Raising a lower bound one operator at a time: one Si–C π bond and one Si–H σ bond of the molecule C=[SiH][SiH3]

The molecule CH₆Si₂ (SMILES C=[SiH][SiH3], with its heavy atoms numbered from the left). Bond lengths in Å: C–Si2 1.76; Si2–H6 1.47. We keep 4 electrons in 4 localized RHF/6-31G* orbitals, and freeze the other 36. Filled in the mean field: 1 = σ(Si2–H6), 2 = π(C–Si2). Empty: 3 = π*(C–Si2), 4 = σ*(Si2–H6).

Let a_p and b_p remove an up and a down electron from orbital p, and E_pq = a_p†a_q + b_p†b_q. Then H = Σ h_pq E_pq + ½ Σ (pq|rs) (E_pq E_rs − δ_qr E_ps) is defined by these rounded integrals, with h_pq = h_qp and (pq|rs) = (qp|rs) = (rs|pq). Any others are set to zero. That can drop small repulsion integrals, apart from their mean field, which we add to h. With that and the rounding, this H is only a model of the active space. Energies are in millihartree.
h11 = −1629, h22 = −1158, h33 = −998, h44 = −951, h14 = 18, h23 = 46
(11|11) = 582, (11|22) = 248, (11|33) = 276, (11|44) = 505, (22|22) = 367, (22|33) = 362, (22|44) = 269, (33|33) = 381, (33|44) = 292, (44|44) = 485
(12|12) = 7, (13|13) = 15, (14|14) = 118, (23|23) = 109, (24|24) = 9, (34|34) = 16
(11|14) = −79, (11|23) = −56, (22|14) = 34, (22|23) = 56, (33|14) = 37, (33|23) = 47, (44|14) = −69, (44|23) = −47
(12|13) = −10, (12|24) = 7, (12|34) = −9, (13|24) = −9, (13|34) = 14, (14|23) = −8, (24|34) = −10

E₀ is the lowest energy of this finite-basis H for N↑ = 2 up and N↓ = 2 down electrons. Write u_p = a_p†a_p and d_p = b_p†b_p for the occupations. ⟨H⟩ is linear in the moments, the expectation values of normal-ordered products, which make up the reduced density matrices (RDMs). As H is real, we can take the state to be real, so that a product and its adjoint have the same moment. We also average every state over exchanging up and down, so that ⟨d1⟩ = ⟨u1⟩ and so on. Minimizing ⟨H⟩ over all values of the moments that meet a chosen set of necessary conditions is a semidefinite program, and gives a lower bound (the variational 2-RDM method, or bootstrap).

The N-representability conditions that we impose are:
- Sum rules: ⟨(N↑ − 2)X⟩ = ⟨(N↓ − 2)X⟩ = 0, where X is 1, a_p†a_q or b_p†b_q.
- Box bounds: a product of occupations has a moment between 0 and 1, and any other moment is within ±0.5.
- ⟨A†A⟩ ≥ 0 for each single operator A that is a product of one or two creators or annihilators.
- The square O†O has ⟨O†O⟩ ≥ 0 for every real combination O of the operators in a chosen basis, so that their moment matrix ⟨A†B⟩ is positive semidefinite. It has a block for each way of changing N↑ and N↓, up to exchanging them: a†a (with b†b and 1), a†b, aa, ba, a†a†, a†b†, a and a†. Complete blocks give the P (pair), Q (hole pair) and G (particle–hole) conditions.

This H is small enough to diagonalize, so we do that first. To make a trial state, we take the main kets of the exact lowest state, and optimize and round their amplitudes. This trial state, which we don't normalize, gives an upper bound. In its kets, pq creates the singlet pair a_p†b_q† + a_q†b_p†, and pp creates a_p†b_p†.
ψ = 200|11 22⟩ − 48|11 33⟩ − 18|22 44⟩ + 4|33 44⟩ − 3|12 34⟩ − 2|22 33⟩ − |14 23⟩
Its energy is U ≈ −3684.073, and its correlation energy, counted from its first ket, is 37. The orbitals hold 1.98, 1.89, 0.11 and 0.02 electrons. By the gap we mean U minus the lower bound, and by a gain or loss a rise or fall of the lower bound. We also solve with complete blocks beforehand, and use that bound and E₀ to judge our progress and decide when to stop.

We start with the operators that come nearest to annihilating ψ, those whose ⟨A†A⟩ in ψ is under 0.5 times its average over all states with this number and spin:
Block a†a: all but the constant, u1, u2, a3†a1, a3†a2, a4†a1, a4†a2, d1, d2, b3†b1, b3†b2, b4†b1 and b4†b2
Block a†b: all but a3†b1, a3†b2, a4†b1 and a4†b2
Block aa: all but a2a1
Block ba: all but b1a1, b2a1, b1a2 and b2a2
Block a†a†: all but a3†a4†
Block a†b†: all but a3†b3†, a3†b4†, a4†b3† and a4†b4†
Block a: a3, a4
Block a†: a1†, a2†
The bound is then −3934.0.

At each step we look for single operators or small groups that would rule out the current minimizer, and shortlist them, mainly by cheap estimates that use ψ. We try each candidate by solving again, and keep the one that raises the bound most per operator. Those that we show or work through are picked afterwards: the winner, and a sample that favours large gains and violations. Choices are made before rounding, and ties or very near ties are broken arbitrarily. Gains, losses and computed bounds follow from the rounded gaps, so a very small gain or loss shows as zero. Moments, matrix entries, weights and other diagnostics are each rounded from unrounded values, so they can disagree in the last digits, or show as zero when small. Numbers are computed in floating point unless they are called proved. Proved bounds are rounded outwards, and the windows between them come from the printed numbers, as do percentages. By the minimizer we mean the optimal moments, taken near their analytic centre if they aren't unique.

The dual solution is a certificate: it writes ⟨H⟩ as the bound plus nonnegative terms, such as weighted squares. A term's slack is its value in ψ, so the slacks add up to the gap and show where the bound, or ψ, falls short. In a tight certificate, an operator's square can therefore have a large weight only if the operator nearly annihilates ψ. A certificate's split into squares isn't unique, so squares that we quote in different places can come from different splits.

Step 1. The gap is 249.9. We try 28 candidates, and show 15.
Terms with most slack, taking at most one from each block: 236(0.5 + ⟨a1†b1†b4a4⟩) has 97; 218(0.5 + ⟨a2†b2†b3a3⟩) has 60.
(a) The minimizer has ⟨a1†a2†a4a3⟩ = 0.5 (0.00 in ψ; coefficient −4 in ⟨H⟩, counting every term with this moment), ⟨a1†b1†b3a3⟩ = −0.5 (−0.01 in ψ; coefficient 30 in ⟨H⟩), ⟨u1⟩ = 1, ⟨u3⟩ = 0, ⟨u4⟩ = 0, ⟨u1u3⟩ = 0, ⟨u2u4⟩ = 0 and ⟨a1†b4†b2a3⟩ = 0. For O = a2†a4 − b1†b3 − 0.7 a3†a1,
⟨O†O⟩ = [⟨u4⟩ − ⟨u2u4⟩] + [⟨u3⟩ − ⟨u1u3⟩] + 0.49[⟨u1⟩ − ⟨u1u3⟩] − 2⟨a1†b4†b2a3⟩ − 1.4⟨a1†a2†a4a3⟩ + 1.4⟨a1†b1†b3a3⟩ = 0.00 + 0.00 + 0.49 + 0.00 − 0.70 − 0.70 = −0.91, against 0.44 in ψ.
Adding a3†a1 would constrain ⟨a1†b2†b4a3⟩, ⟨a1†b1†b3a3⟩ and ⟨a1†a2†a4a3⟩, whose box-bound terms have slack 17 + 15 + 2 = 34. It gains 34.1.
(b) The minimizer has ⟨u1d1⟩ = 1 and ⟨u3d3⟩ = 0. For O = b3a3 + 0.4 b1a1,
⟨O†O⟩ = ⟨u3d3⟩ + 0.16⟨u1d1⟩ + 0.8⟨a1†b1†b3a3⟩ = 0.00 + 0.16 − 0.40 = −0.24, against 0.21 in ψ.
Adding b1a1 would constrain ⟨a1†b1†b4a4⟩ and ⟨a1†b1†b3a3⟩, whose box-bound terms have slack 97 + 15 = 112. It gains 119.0.
(c) The minimizer has ⟨a1†b2†b3a4⟩ = 0.5 (0.01 in ψ; coefficient −32 in ⟨H⟩), ⟨u2⟩ = 1, ⟨u1u4⟩ = 0, ⟨u2u3⟩ = 0 and ⟨a1†b4†b1a4⟩ = 0. For O = a1†a4 − b1†b4 + 0.7 a3†a2,
⟨O†O⟩ = 2[⟨u4⟩ − ⟨u1u4⟩] + 0.49[⟨u2⟩ − ⟨u2u3⟩] − 2⟨a1†b4†b1a4⟩ − 1.4⟨a1†a2†a4a3⟩ − 1.4⟨a1†b2†b3a4⟩ = 0.00 + 0.49 + 0.00 − 0.70 − 0.70 = −0.91, against 0.46 in ψ.
Adding a3†a2 would constrain ⟨a2†b2†b3a3⟩, ⟨a1†b2†b3a4⟩ and ⟨a1†a2†a4a3⟩, whose box-bound terms have slack 60 + 16 + 2 = 78. It gains 96.9.
Gains from other candidates: b3†b1 → 34.1; b4†b1 → 118.7; a3†b2 → 100.1; a3†b2 and a4†b1 → 194.1; a4†b1 → 117.0; a4†b2 → 24.6; a2a1 → 2.0; b1a1 and b2a2 → 206.4; b1a2 → 32.9; a3†b3† → 97.6; a3†b3† and a4†b4† → 207.1; a4†b4† → 114.0.
We keep b1a1, which takes a pair from σ(Si2–H6). To see why b4a4 and b1a1 go together, note that b4a4|22 44⟩ = b1a1|11 22⟩. These kets have amplitudes −18 and 200 in ψ, so they cancel in b4a4 + 0.09 b1a1. Its square averages to 0.000002 in ψ, against 0.0080 for b4a4 alone. The new certificate has b1a1 in the square of b4a4 + 0.13 b3a3 + 0.12 b1a1 + 0.04 b3a2 + …, with weight 997, and its cross terms with b1a1 supply all of the coefficient 236 of ⟨a1†b1†b4a4⟩ in ⟨H⟩.

Step 2. The gap is 130.9. We try 27 candidates, and show 13.
Slack in each block or other part of the certificate, leaving out any that rounds to zero: box bounds 104, a†a 6, a†b 3, ba 6, a†b† 12.
Terms with most slack: 218(0.5 + ⟨a2†b2†b3a3⟩) has 60; 36(0.5 − ⟨a1†b2†b4a3⟩) has 17; 32(0.5 − ⟨a1†b2†b3a4⟩) has 16.
(a) The minimizer has ⟨a2†b2†b3a3⟩ = −0.5 (−0.23 in ψ; coefficient 218 in ⟨H⟩), ⟨u2⟩ = 0.99, ⟨u3⟩ = 0.00 and ⟨u2d3⟩ = 0.00. For O = a2†b3 − 0.4 a3†b2,
⟨O†O⟩ = [⟨u3⟩ − ⟨u2d3⟩] + 0.16[⟨u2⟩ − ⟨u2d3⟩] + 0.8⟨a2†b2†b3a3⟩ = 0.00 + 0.16 − 0.40 = −0.24, against 0.024 in ψ.
Adding a3†b2 would constrain ⟨a2†b2†b3a3⟩ and ⟨a1†b2†b4a3⟩, whose box-bound terms have slack 60 + 17 = 77. It gains 89.6.
(b) The minimizer has ⟨a1†a2†a4a3⟩ = 0.5 (0.00 in ψ; coefficient −4 in ⟨H⟩), ⟨a1†b2†b4a3⟩ = 0.5 (0.01 in ψ; coefficient −36 in ⟨H⟩), ⟨u1u3⟩ = 0.00, ⟨u2u4⟩ = 0.01 and ⟨a1†b3†b1a3⟩ = 0.00. For O = a1†a3 + b1†b3 − 0.7 b4†b2,
⟨O†O⟩ = 2[⟨u3⟩ − ⟨u1u3⟩] + 0.49[⟨u2⟩ − ⟨u2u4⟩] + 2⟨a1†b3†b1a3⟩ − 1.4⟨a1†b2†b4a3⟩ − 1.4⟨a1†a2†a4a3⟩ = 0.00 + 0.48 + 0.00 − 0.70 − 0.70 = −0.92, against 0.43 in ψ.
Adding b4†b2 would constrain ⟨a1†b2†b4a3⟩, ⟨a2†b2†b4a4⟩ and ⟨a1†a2†a4a3⟩, whose box-bound terms have slack 17 + 9 + 2 = 28. It gains 26.3.
(c) The minimizer has ⟨a1†b2†b3a4⟩ = 0.5 (0.01 in ψ; coefficient −32 in ⟨H⟩), ⟨u4⟩ = 0.01, ⟨u1u4⟩ = 0.00, ⟨u2u3⟩ = 0 and ⟨a1†a3†a4a2⟩ = 0.00. For O = a1†a4 − a2†a3 − 0.7 b3†b2,
⟨O†O⟩ = [⟨u4⟩ − ⟨u1u4⟩] + [⟨u3⟩ − ⟨u2u3⟩] + 0.49[⟨u2⟩ − ⟨u2u3⟩] + 2⟨a1†a3†a4a2⟩ − 1.4⟨a1†b2†b3a4⟩ + 1.4⟨a2†b2†b3a3⟩ = 0.01 + 0.00 + 0.49 + 0.00 − 0.70 − 0.70 = −0.90, against 0.20 in ψ.
Adding b3†b2 would constrain ⟨a2†b2†b3a3⟩, ⟨a1†b2†b3a4⟩ and ⟨a1†a2†a4a3⟩, whose box-bound terms have slack 60 + 16 + 2 = 78. It gains 88.6.
Gains from other candidates: a3†a2 → 88.6; a3†a2, a4†a1 and b3†b2 → 92.4; a4†a2 → 26.3; b4†b1 → 16.9; a3†b1 → 14.1; a4†b1 → 16.3; b2a1 → 31.2; b2a2 → 87.4; a3†b3† → 77.9; a4†b4† → 11.5.
We keep a3†b2, which moves an electron from π(C–Si2) to π*(C–Si2) and flips its spin. Note that a2†b3|11 33⟩ = −a3†b2|11 22⟩. These kets have amplitudes −48 and 200 in ψ, so they cancel in a2†b3 − 0.24 a3†b2. Its square averages to 0.00023 in ψ, against 0.055 for a2†b3 alone. The new certificate has a3†b2 in the square of a2†b3 − 0.28 a3†b2 − 0.2 a4†b4 − 0.17 a2†b2 + …, with weight 388, and its cross terms with a3†b2 supply all of the coefficient 218 of ⟨a2†b2†b3a3⟩ in ⟨H⟩.

Step 3. The gap is 41.3. We try 23 candidates, and show 10.
Terms with most slack: 32(0.5 − ⟨a1†b2†b3a4⟩) has 16; 18(0.5 + ⟨a2†b2†b4a4⟩) has 9; the square of b4a4 + 0.18 b1a1 + 0.15 b3a3 + 0.1 b4a1 + … with weight 577 has 6.
(a) The minimizer has ⟨a1†a2†a4a3⟩ = 0.5 (0.00 in ψ; coefficient −4 in ⟨H⟩), ⟨a1†b2†b3a4⟩ = 0.5 (0.01 in ψ; coefficient −32 in ⟨H⟩), ⟨u2⟩ = 0.93, ⟨u4⟩ = 0.02, ⟨u1u4⟩ = 0.00, ⟨u2u3⟩ = 0.00 and ⟨a1†b4†b1a4⟩ = 0.00. For O = a1†a4 − b1†b4 + 0.8 a3†a2,
⟨O†O⟩ = 2[⟨u4⟩ − ⟨u1u4⟩] + 0.64[⟨u2⟩ − ⟨u2u3⟩] − 2⟨a1†b4†b1a4⟩ − 1.6⟨a1†a2†a4a3⟩ − 1.6⟨a1†b2†b3a4⟩ = 0.04 + 0.60 + 0.00 − 0.80 − 0.80 = −0.96, against 0.60 in ψ.
Adding a3†a2 would constrain ⟨a1†b2†b3a4⟩ and ⟨a1†a2†a4a3⟩, whose box-bound terms have slack 15.7 + 2.0 = 17.7. It gains 17.0.
(b) The minimizer has ⟨u3⟩ = 0.07, ⟨u1d3⟩ = 0.07 and ⟨u2d4⟩ = 0.02. For O = a1†b3 + 0.4 a4†b2,
⟨O†O⟩ = [⟨u3⟩ − ⟨u1d3⟩] + 0.16[⟨u2⟩ − ⟨u2d4⟩] − 0.8⟨a1†b2†b3a4⟩ = 0.00 + 0.15 − 0.40 = −0.25, against 0.14 in ψ.
Adding a4†b2 would constrain ⟨a1†b2†b3a4⟩ and ⟨a2†b2†b4a4⟩, whose box-bound terms have slack 15.7 + 9.0 = 24.7. It gains 23.7.
(c) The minimizer has ⟨u1d2⟩ = 0.93 and ⟨u3d4⟩ = 0.00. For O = b4a3 − 0.4 b1a2,
⟨O†O⟩ = ⟨u3d4⟩ + 0.16⟨u1d2⟩ − 0.8⟨a1†b2†b3a4⟩ = 0.00 + 0.15 − 0.40 = −0.25, against 0.14 in ψ.
Adding b1a2 would constrain ⟨a1†b2†b3a4⟩, whose box-bound term has slack 15.7. It gains 16.0.
Gains from other candidates: a4†a1 → 14.0; b3†b2 → 17.0; b4†b1 → 14.0; a3†b1 → 16.8; a3†a4† → 1.8; a3†b3† → 6.1; a4†b3† → 12.0.
We keep a4†b2, which moves an electron from π(C–Si2) to σ*(Si2–H6) and flips its spin. The new certificate has a4†b2 in the square of a1†b3 − 0.56 a2†b4 − 0.27 a3†b4 + 0.08 a4†b2 + …, with weight 207, and its cross terms with a4†b2 supply all of the coefficient −32 of ⟨a1†b2†b3a4⟩ in ⟨H⟩.

If a square averages to −v at the minimizer, forcing it up to zero should raise the bound by about kv²/2, where k is its stiffness. A new operator often gains more than that, since it allows other squares too. One extra solve gives the stiffness of every square: 1/k = gᵀ(∇²Φ)⁻¹g, where g is the gradient of that average with respect to the independent moments, and Φ = −μ Σ log det is the interior-point solver's barrier, summed over the blocks and scalar inequalities, at the central path's point with μ = gap/200. These estimates can be a poor guide, so we leave them out at steps where box bounds account for much of the gap, and out of a step's table, or its set of worked examples, if that has an estimate far above the gap.

Step 4. The gap is 17.62. We try 25 candidates, and show 11.
Slack by part: box bounds 2.0, a†a 2.5, a†b 6.0, ba 6.0, a†b† 1.1.
(a) The minimizer has ⟨a1†a2†a4a3⟩ = 0.5 (0.00 in ψ; coefficient −4 in ⟨H⟩), ⟨u1⟩ = 0.98, ⟨u4⟩ = 0.02, ⟨u1u3⟩ = 0.06 and ⟨u2u4⟩ = 0.02. For O = b2†b4 − 0.4 b3†b1,
⟨O†O⟩ = [⟨u4⟩ − ⟨u2u4⟩] + 0.16[⟨u1⟩ − ⟨u1u3⟩] − 0.8⟨a1†a2†a4a3⟩ = 0.00 + 0.15 − 0.40 = −0.25, against 0.15 in ψ.
Adding b3†b1 would give the enlarged matrix the lowest eigenvalue −0.25, whose eigenvector's square has stiffness 330, which suggests a gain of 10. It gains 4.21.
(b) The minimizer has ⟨u1d1⟩ = 0.955 (0.99 in ψ), ⟨a1†b1†b4a4⟩ = −0.15 (−0.09 in ψ; coefficient 236 in ⟨H⟩), ⟨u1⟩ = 0.976 and ⟨u4d4⟩ = 0.02. For O = a1†b1† + 0.1 a4†b4†,
⟨O†O⟩ = [1 − 2⟨u1⟩ + ⟨u1d1⟩] + 0.01[1 − 2⟨u4⟩ + ⟨u4d4⟩] + 0.2⟨a1†b1†b4a4⟩ = 0.0030 + 0.0098 − 0.0300 = −0.0172, against 0.0002 in ψ.
Adding a4†b4† would give eigenvalue −0.022 and stiffness 19000, so we expect 4.6. It gains 5.84.
Gains from other candidates: a3†a1 → 4.21; b3†b2 → 2.34; b4†b1 → 1.92; b4†b2 → 2.48; a2a1 → 1.74; b2a1 and b1a2 → 1.62; b2a2 → 3.37; a3†a4† → 1.74; a3†b3† → 5.33.
We keep a4†b4†, which puts a pair into σ*(Si2–H6). Note that a1†b1†|22 44⟩ = a4†b4†|11 22⟩. These kets have amplitudes −18 and 200 in ψ, so they cancel in a1†b1† + 0.09 a4†b4†. Its square averages to 0.00010 in ψ, against 0.0081 for a1†b1† alone. The new certificate has a4†b4† in the square of a1†b1† − 0.23 a1†b4† − 0.23 a4†b1† + 0.11 a4†b4† + …, with weight 463, and its cross terms with a4†b4† supply 99 of the coefficient 236 of ⟨a1†b1†b4a4⟩ in ⟨H⟩.

Step 5. The gap is 11.78. We try 21 candidates, and show 9.
Slack by part: box bounds 2.0, a†a 2.4, a†b 3.4, ba 2.9, a†b† 1.1.
Terms with most slack: the square of b4a4 + 0.23 b3a3 + 0.15 b1a1 + … with weight 418 has 2.8; 4.0(0.5 − ⟨a1†a2†a4a3⟩) has 2.0; the square of a1†b3 − 0.78 a2†b4 − 0.63 a3†b4 + 0.49 a1†b2 + … with weight 162 has 1.8.
(a) The minimizer has ⟨a1†b1†b3a3⟩ = −0.21 (−0.01 in ψ; coefficient 30 in ⟨H⟩), ⟨u1⟩ = 0.988, ⟨u2⟩ = 0.929, ⟨u3⟩ = 0.07, ⟨u1d1⟩ = 0.986, ⟨u2d2⟩ = 0.92, ⟨u3d3⟩ = 0.07, ⟨a1†b1†b2a2⟩ = −0.003 and ⟨a2†b2†b3a3⟩ = −0.25. For O = a1†b1† + 0.7 a2†b2† + 0.4 a3†b3†,
⟨O†O⟩ = [1 − 2⟨u1⟩ + ⟨u1d1⟩] + 0.49[1 − 2⟨u2⟩ + ⟨u2d2⟩] + 0.16[1 − 2⟨u3⟩ + ⟨u3d3⟩] + 1.4⟨a1†b1†b2a2⟩ + 0.8⟨a1†b1†b3a3⟩ + 0.56⟨a2†b2†b3a3⟩ = 0.010 + 0.030 + 0.149 − 0.004 − 0.168 − 0.140 = −0.123, against 0.055 in ψ.
Adding a3†b3† would give eigenvalue −0.081 and stiffness 1200, so we expect 3.9. It gains 4.82.
(b) The minimizer has ⟨a1†a2†a4a3⟩ = 0.5 (0.00 in ψ; coefficient −4 in ⟨H⟩), ⟨u4⟩ = 0.01, ⟨u1u2⟩ = 0.92 and ⟨u3u4⟩ = 0.00. For O = a1†a2† − 0.4 a3†a4†,
⟨O†O⟩ = [1 − ⟨u1⟩ − ⟨u2⟩ + ⟨u1u2⟩] + 0.16[1 − ⟨u3⟩ − ⟨u4⟩ + ⟨u3u4⟩] − 0.8⟨a1†a2†a4a3⟩ = 0.00 + 0.15 − 0.40 = −0.25, against 0.15 in ψ.
Adding a3†a4† would give eigenvalue −0.22 and stiffness 510, so we expect 12, except that a gain can't exceed the gap. It gains 1.78.
(c) For O = a4a3 − 0.4 a2a1,
⟨O†O⟩ = ⟨u3u4⟩ + 0.16⟨u1u2⟩ − 0.8⟨a1†a2†a4a3⟩ = 0.00 + 0.15 − 0.40 = −0.25, against 0.15 in ψ.
Adding a2a1 would give eigenvalue −0.22 and stiffness 510, so we expect 12, except that a gain can't exceed the gap. It gains 1.78.
Gains from other candidates: a3†a1 → 4.54; a3†a2 → 2.54; a4†a1 → 1.64; b3†b1 → 4.54; b3†b2 → 2.54; b2a1 and b1a2 → 0.99.
We keep a3†b3†, which puts a pair into π*(C–Si2). Note that a2†b2†|11 33⟩ = a3†b3†|11 22⟩. These kets have amplitudes −48 and 200 in ψ, so they cancel in a2†b2† + 0.24 a3†b3†. Its square averages to less than 0.00001 in ψ, against 0.054 for a2†b2† alone. The new certificate has a3†b3† in the square of a2†b2† + 0.98 a2†b3† + 0.98 a3†b2† + 0.51 a1†b1† + 0.23 a3†b3† + …, with weight 96, and its cross terms with a3†b3† supply 22 of the coefficient 30 of ⟨a1†b1†b3a3⟩ in ⟨H⟩.

Step 6. The gap is 6.96. We try 20 candidates, and show 10.
Terms with most slack: 4.0(0.5 − ⟨a1†a2†a4a3⟩) has 2.0; the square of a3†a4 − b3†b4 + 0.63 a1†a2 − 0.63 b1†b2 + … with weight 31 has 1.1; the square of a1†b3 − 0.2 a2†b4 + 0.2 a1†b2 − 0.13 a3†b4 + … with weight 227 has 1.0.
(a) The minimizer has ⟨a1†a2†a4a3⟩ = 0.5 (0.00 in ψ; coefficient −4 in ⟨H⟩), ⟨u1⟩ = 0.99, ⟨u3⟩ = 0.06, ⟨u1u4⟩ = 0 and ⟨u2u3⟩ = 0. For O = b2†b3 + 0.4 b4†b1,
⟨O†O⟩ = [⟨u3⟩ − ⟨u2u3⟩] + 0.16[⟨u1⟩ − ⟨u1u4⟩] − 0.8⟨a1†a2†a4a3⟩ = 0.060 + 0.158 − 0.400 = −0.182, against 0.21 in ψ.
Adding b4†b1 gains 2.01.
(b) The minimizer has ⟨a1†b2†b4a3⟩ = 0.08 (0.01 in ψ; coefficient −36 in ⟨H⟩). For A = a1†b4, B = a2†b3, C = a3†b2 and D = a4†b1,
⟨A†A⟩ = ⟨u4⟩ − ⟨u1d4⟩ = 0.012
⟨A†B⟩ = −⟨a1†b3†b4a2⟩ = −0.018, ⟨B†B⟩ = ⟨u3⟩ − ⟨u2d3⟩ = 0.056
⟨A†C⟩ = −⟨a1†b2†b4a3⟩ = −0.082, ⟨B†C⟩ = −⟨a2†b2†b3a3⟩ = 0.228, ⟨C†C⟩ = ⟨u2⟩ − ⟨u2d3⟩ = 0.94
⟨A†D⟩ = −⟨a1†b1†b4a4⟩ = 0.107, ⟨B†D⟩ = −⟨a1†b2†b4a3⟩ = −0.082, ⟨C†D⟩ = −⟨a1†b3†b4a2⟩ = −0.02, ⟨D†D⟩ = ⟨u1⟩ − ⟨u1d4⟩ = 0.99
So O = A − 0.9B + 0.3C − 0.2D has ⟨O†O⟩ = −0.028, against 0.014 in ψ.
Adding a4†b1 gains 1.61.
(c) The minimizer has ⟨u2⟩ = 0.94 and ⟨u4⟩ = 0.01. For O = a1†a4 + 0.4 a3†a2,
⟨O†O⟩ = [⟨u4⟩ − ⟨u1u4⟩] + 0.16[⟨u2⟩ − ⟨u2u3⟩] − 0.8⟨a1†a2†a4a3⟩ = 0.01 + 0.15 − 0.40 = −0.24, against 0.16 in ψ.
Adding a3†a2 gains 2.50.
Gains from other candidates: a3†a1 → 1.96; a4†a1 → 2.01; a4†a2 → 1.98; b3†b2 → 2.50; b4†b2 → 1.98; a2a1 → 1.72; a3†a4† → 1.72.
We keep a3†a2, which moves an electron from π(C–Si2) to π*(C–Si2). Note that b2†b3|11 33⟩ = a3†a2|11 22⟩. These kets have amplitudes −48 and 200 in ψ, so they cancel in b2†b3 + 0.24 a3†a2. Its square averages to 0.00013 in ψ, against 0.054 for b2†b3 alone. The new certificate has a3†a2 in the square of b2†b3 + 0.54 d4 − 0.51 u4 + 0.25 a3†a2 + …, with weight 88, and its cross terms with a3†a2 supply 45 of the coefficient 218 of ⟨a2†b2†b3a3⟩ in ⟨H⟩.

Step 7. The gap is 4.46. We try 22 candidates, and show 6.
Slack by part: a†a 1.42, a†b 1.18, aa 0.04, ba 0.83, a†a† 0.05, a†b† 0.94.
The off-diagonal moments that lower the minimizer's energy most, relative to ψ, are ⟨a1†b1†b4a4⟩ = −0.107 (−0.089 in ψ; coefficient 236 in ⟨H⟩), ⟨a1†b2†b4a3⟩ = 0.09 (0.01 in ψ; coefficient −36 in ⟨H⟩), ⟨d2a2†a3⟩ = −0.009 (0.000 in ψ; coefficient 224 in ⟨H⟩) and ⟨a2†a3⟩ = −0.007 (0.000 in ψ; coefficient 184 in ⟨H⟩).
add | lowest eigenvector of the enlarged matrix | eigenvalue −v | eigenvector's square in ψ | k | kv²/2 | gain
a4†a1 | 0.8 b1†b4 − 0.6 b2†b3 − 0.2 a3†a2 + 0.1 a4†a1 + … | −0.0075 | 0.00091 | 23000 | 0.65 | 0.51
a4†a2 | 0.9 b1†b3 − 0.3 b2†b4 + 0.1 a1†a3 − 0.1 a4†a2 + … | −0.0072 | 0.0075 | 13000 | 0.34 | 0.42
a4†b1 | 0.7 a1†b4 − 0.6 a2†b3 + 0.2 a3†b2 − 0.1 a4†b1 + … | −0.017 | 0.0055 | 16000 | 2.3 | 1.73
b2a2 | 0.7 b4a4 + 0.7 b3a3 + 0.2 b2a2 + 0.1 b3a2 + … | −0.012 | 0.0007 | 6800 | 0.49 | 0.57
a3†b4† | 0.9 a1†b2† + 0.3 a2†b1† − 0.2 a1†b3† − 0.1 a3†b4† + … | −0.0076 | 0.0069 | 22000 | 0.64 | 0.78
a4†b3† | 0.9 a2†b1† + 0.3 a1†b2† − 0.2 a3†b1† − 0.1 a4†b3† + … | −0.0076 | 0.0069 | 22000 | 0.64 | 0.78
We keep a4†b1, which moves an electron from σ(Si2–H6) to σ*(Si2–H6) and flips its spin. The new certificate has a4†b1 in the square of a1†b4 − 0.22 a2†b3 − 0.1 a4†b1 − 0.08 a1†b1 + …, with weight 309, and its cross terms with a4†b1 supply 63 of the coefficient 236 of ⟨a1†b1†b4a4⟩ in ⟨H⟩.

Step 8. The gap is 2.732. We try 22 candidates, and show 9.
Slack by part: a†a 1.05, a†b 0.73, aa 0.04, ba 0.58, a†a† 0.04, a†b† 0.29.
Terms with most slack: the square of a1†a2 + b1†b2 + 0.69 a3†a4 + 0.69 b3†b4 + … with weight 29 has 0.7; the square of a1†b3 − 0.37 a2†b4 + 0.33 a1†b2 − 0.17 a3†b4 + … with weight 128 has 0.6; the square of b4a2 + b2a4 − 0.32 b3a1 − 0.32 b1a3 + … with weight 24 has 0.5.
(a) The minimizer has ⟨a1†b2†b3a4⟩ = 0.05 (0.01 in ψ; coefficient −32 in ⟨H⟩). For A = b1†b4, B = b2†b3, C = a3†a2 and D = a4†a1,
⟨A†A⟩ = ⟨u4⟩ − ⟨u1u4⟩ = 0.010
⟨A†B⟩ = −⟨a1†a3†a4a2⟩ = −0.0095, ⟨B†B⟩ = ⟨u3⟩ − ⟨u2u3⟩ = 0.057
⟨A†C⟩ = ⟨a1†b2†b3a4⟩ = 0.051, ⟨B†C⟩ = ⟨a2†b2†b3a3⟩ = −0.228, ⟨C†C⟩ = ⟨u2⟩ − ⟨u2u3⟩ = 0.94
⟨A†D⟩ = ⟨a1†b1†b4a4⟩ = −0.098, ⟨B†D⟩ = ⟨a1†b2†b3a4⟩ = 0.051, ⟨C†D⟩ = −⟨a1†a3†a4a2⟩ = −0.01, ⟨D†D⟩ = ⟨u1⟩ − ⟨u1u4⟩ = 0.99
So O = A − 0.9B − 0.3C + 0.1D has ⟨O†O⟩ = −0.014, against 0.0053 in ψ.
Adding a4†a1 would give eigenvalue −0.0090 and stiffness 22000, so we expect 0.89. It gains 0.651.
(b) The minimizer has ⟨a2†b2†b4a4⟩ = −0.027 (0.000 in ψ; coefficient 18 in ⟨H⟩), ⟨a3†b3†b4a4⟩ = −0.0018 (0.0008 in ψ; coefficient 32 in ⟨H⟩), ⟨u2d2⟩ = 0.94, ⟨u3d3⟩ = 0.0553, ⟨u4d4⟩ = 0.010 and ⟨a2†b2†b3a3⟩ = −0.228. For O = b3a3 + 0.6 b4a4 + 0.26 b2a2,
⟨O†O⟩ = ⟨u3d3⟩ + 0.36⟨u4d4⟩ + 0.0676⟨u2d2⟩ + 1.2⟨a3†b3†b4a4⟩ + 0.52⟨a2†b2†b3a3⟩ + 0.312⟨a2†b2†b4a4⟩ = 0.0553 + 0.0036 + 0.0635 − 0.0022 − 0.1186 − 0.0084 = −0.0068, against 0.0043 in ψ.
Adding b2a2 would give eigenvalue −0.010 and stiffness 6900, so we expect 0.35. It gains 0.432.
Gains from other candidates: a4†a1, b3†b2 and b4†b1 → 0.814; b3†b2 and b4†b1 → 0.726; b4†b1 → 0.164; a3†b1 → 0.166; a3†b4† → 0.012; a3†b4† and a4†b3† → 0.144; a4†b3† → 0.012.
We keep a4†a1, which moves an electron from σ(Si2–H6) to σ*(Si2–H6).

Step 9. The gap is 2.081. We try 22 candidates, and show 9.
(a) The minimizer has ⟨a1†a2†a4a3⟩ = 0.05 (0.00 in ψ; coefficient −4 in ⟨H⟩). For A = a1†a4, B = b2†b3, C = a3†a2 and D = b4†b1,
⟨A†A⟩ = ⟨u4⟩ − ⟨u1u4⟩ = 0.0098
⟨A†B⟩ = ⟨a1†b3†b2a4⟩ = 0.0078, ⟨B†B⟩ = ⟨u3⟩ − ⟨u2u3⟩ = 0.058
⟨A†C⟩ = −⟨a1†a2†a4a3⟩ = −0.047, ⟨B†C⟩ = ⟨a2†b2†b3a3⟩ = −0.228, ⟨C†C⟩ = ⟨u2⟩ − ⟨u2u3⟩ = 0.94
⟨A†D⟩ = ⟨a1†b1†b4a4⟩ = −0.093, ⟨B†D⟩ = −⟨a1†a2†a4a3⟩ = −0.047, ⟨C†D⟩ = ⟨a1†b3†b2a4⟩ = 0.01, ⟨D†D⟩ = ⟨u1⟩ − ⟨u1u4⟩ = 0.99
So O = A + 0.8B + 0.2C + 0.13D has ⟨O†O⟩ = −0.011, against 0.0015 in ψ.
Adding b4†b1 would give eigenvalue −0.0078 and stiffness 2900, so we expect 0.088. It gains 0.158.
(b) The minimizer has ⟨a2†b2†b4a4⟩ = −0.041 (0.00 in ψ; coefficient 18 in ⟨H⟩), ⟨u2d2⟩ = 0.94, ⟨u3d3⟩ = 0.055, ⟨u4d4⟩ = 0.009, ⟨a2†b2†b3a3⟩ = −0.228 and ⟨a3†b3†b4a4⟩ = −0.002. For O = b3a3 + 0.7 b4a4 + 0.3 b2a2,
⟨O†O⟩ = ⟨u3d3⟩ + 0.49⟨u4d4⟩ + 0.09⟨u2d2⟩ + 1.4⟨a3†b3†b4a4⟩ + 0.6⟨a2†b2†b3a3⟩ + 0.42⟨a2†b2†b4a4⟩ = 0.0550 + 0.0044 + 0.0846 − 0.0028 − 0.1368 − 0.0172 = −0.0128, against 0.0085 in ψ.
Adding b2a2 would give eigenvalue −0.014 and stiffness 8000, so we expect 0.78. It gains 0.770.
Gains from other candidates: a4†a2 → 0.060; a4†a2 and b4†b2 → 0.135; b3†b1 → 0.032; b3†b2 → 0.075; a3†b1 → 0.040; a3†b4† → 0.032; a3†b4† and a4†b3† → 0.106.
We keep b2a2, which takes a pair from π(C–Si2). The new certificate has b2a2 in the square of b3a3 + 0.39 b3a2 + 0.39 b2a3 + 0.25 b2a2 + …, with weight 175, and its cross terms with b2a2 supply 87 of the coefficient 218 of ⟨a2†b2†b3a3⟩ in ⟨H⟩.

Step 10. The gap is 1.311. We try 25 candidates, and show 9.
Terms with most slack: the square of a3†a4 + b3†b4 + 0.89 a1†a2 + 0.89 b1†b2 + … with weight 13 has 0.43; the square of a1†b4 − 0.09 a4†b1 − 0.04 a3†b3 + 0.04 a3†b2 + … with weight 580 has 0.15.
add | eigenvector | −v | in ψ | k | kv²/2 | gain
a3†a1, b3†b1, b4†b2 | 0.6 a2†a4 + 0.6 b2†b4 − 0.4 b1†b3 − 0.3 a1†a3 + … | −0.0052 | 0.0030 | 7900 | 0.11 | 0.148
b3†b1 | 0.7 b2†b4 + 0.6 a2†a4 − 0.4 a1†a3 − 0.05 b3†b1 + … | −0.0025 | 0.0019 | 16000 | 0.050 | 0.066
b3†b2 | 0.7 b1†b4 + 0.7 a2†a3 + 0.2 b3†b2 + 0.09 a4†a1 + … | −0.0051 | 0.0010 | 7500 | 0.10 | 0.094
b4†b1 | 0.7 a1†a4 + 0.7 b2†b3 + 0.2 a3†a2 + 0.09 b4†b1 + … | −0.0052 | 0.0010 | 7800 | 0.11 | 0.147
a3†b1 | 0.7 a1†b3 − 0.7 a2†b4 + 0.2 a1†b2 − 0.03 a3†b1 + … | −0.00088 | 0.0013 | 33000 | 0.013 | 0.019
b2a1, b1a2 | 0.7 b4a3 + 0.7 b3a4 + 0.2 b4a2 + 0.2 b2a4 + … | −0.0022 | 0.0019 | 18000 | 0.044 | 0.036
b1a2 | 0.7 b3a4 + 0.6 b4a3 + 0.3 b2a4 − 0.04 b1a2 + … | −0.0010 | 0.0022 | 20000 | 0.010 | 0.004
a3†b4† | 0.7 a1†b2† + 0.5 a2†b1† − 0.3 a1†b3† − 0.04 a3†b4† + … | −0.00059 | 0.0026 | 32000 | 0.006 | 0.009
a3†b4†, a4†b3† | 0.7 a1†b2† + 0.7 a2†b1† − 0.2 a1†b3† − 0.2 a3†b1† + … | −0.0017 | 0.0021 | 24000 | 0.035 | 0.045
We keep b4†b1, which moves an electron from σ(Si2–H6) to σ*(Si2–H6).

With 10 operators added, the bound is −3685.237 and the gap is 1.164. We stop here, because little is left to gain in this way.

Gains from completing one block: a†a → 0.214; a†b → 0.035; aa → 0.000; ba → 0.063; a†a† → 0.000; a†b† → 0.070.
Completing every block, which gives all of P, Q and G, would leave a gap of 0.950. Adding the T1 and T2 conditions as well, ⟨O†O + OO†⟩ ≥ 0 for every cubic O, would leave 0.079.

The sum-of-squares certificate for the conditions that we chose, rounded to rational numbers and verified in exact arithmetic, proves E₀ ≥ −3685.237. These are some of its main squares:
weight | operator | slack
601 | a1†b4 − 0.09 a4†b1 − 0.05 a3†b3 + 0.04 a1†b1 + … | 0.12
255 | a1†b1† − 0.36 a1†b4† − 0.36 a4†b1† + 0.09 a4†b4† + … | 0.04
209 | a2†b2† + 0.46 a2†b3† + 0.46 a3†b2† + 0.23 a3†b3† + … | 0.02
205 | b1†b4 − 0.57 a1†a4 − 0.15 b2†b3 + 0.09 a4†a1 + … | 0.07
181 | b3a3 + 0.38 b2a3 + 0.37 b3a2 + 0.25 b2a2 + … | 0.04
26 | a2†b3 + 0.91 a1†b1 − 0.59 a3†b3 + 0.32 a2†b2 + … | 0.02
Since a1†b4 takes an electron from the nearly empty σ*(Si2–H6), it nearly annihilates ψ, and its square averages to only 0.0082 there.

With the trial state, we have proved −3685.237 ≤ E₀ ≤ −3684.072, a window of 1.165, or 3.1% of ψ's correlation energy. Our earlier diagonalization gave E₀ ≈ −3684.151, so the lower bound is off by 1.086 and the upper by 0.079.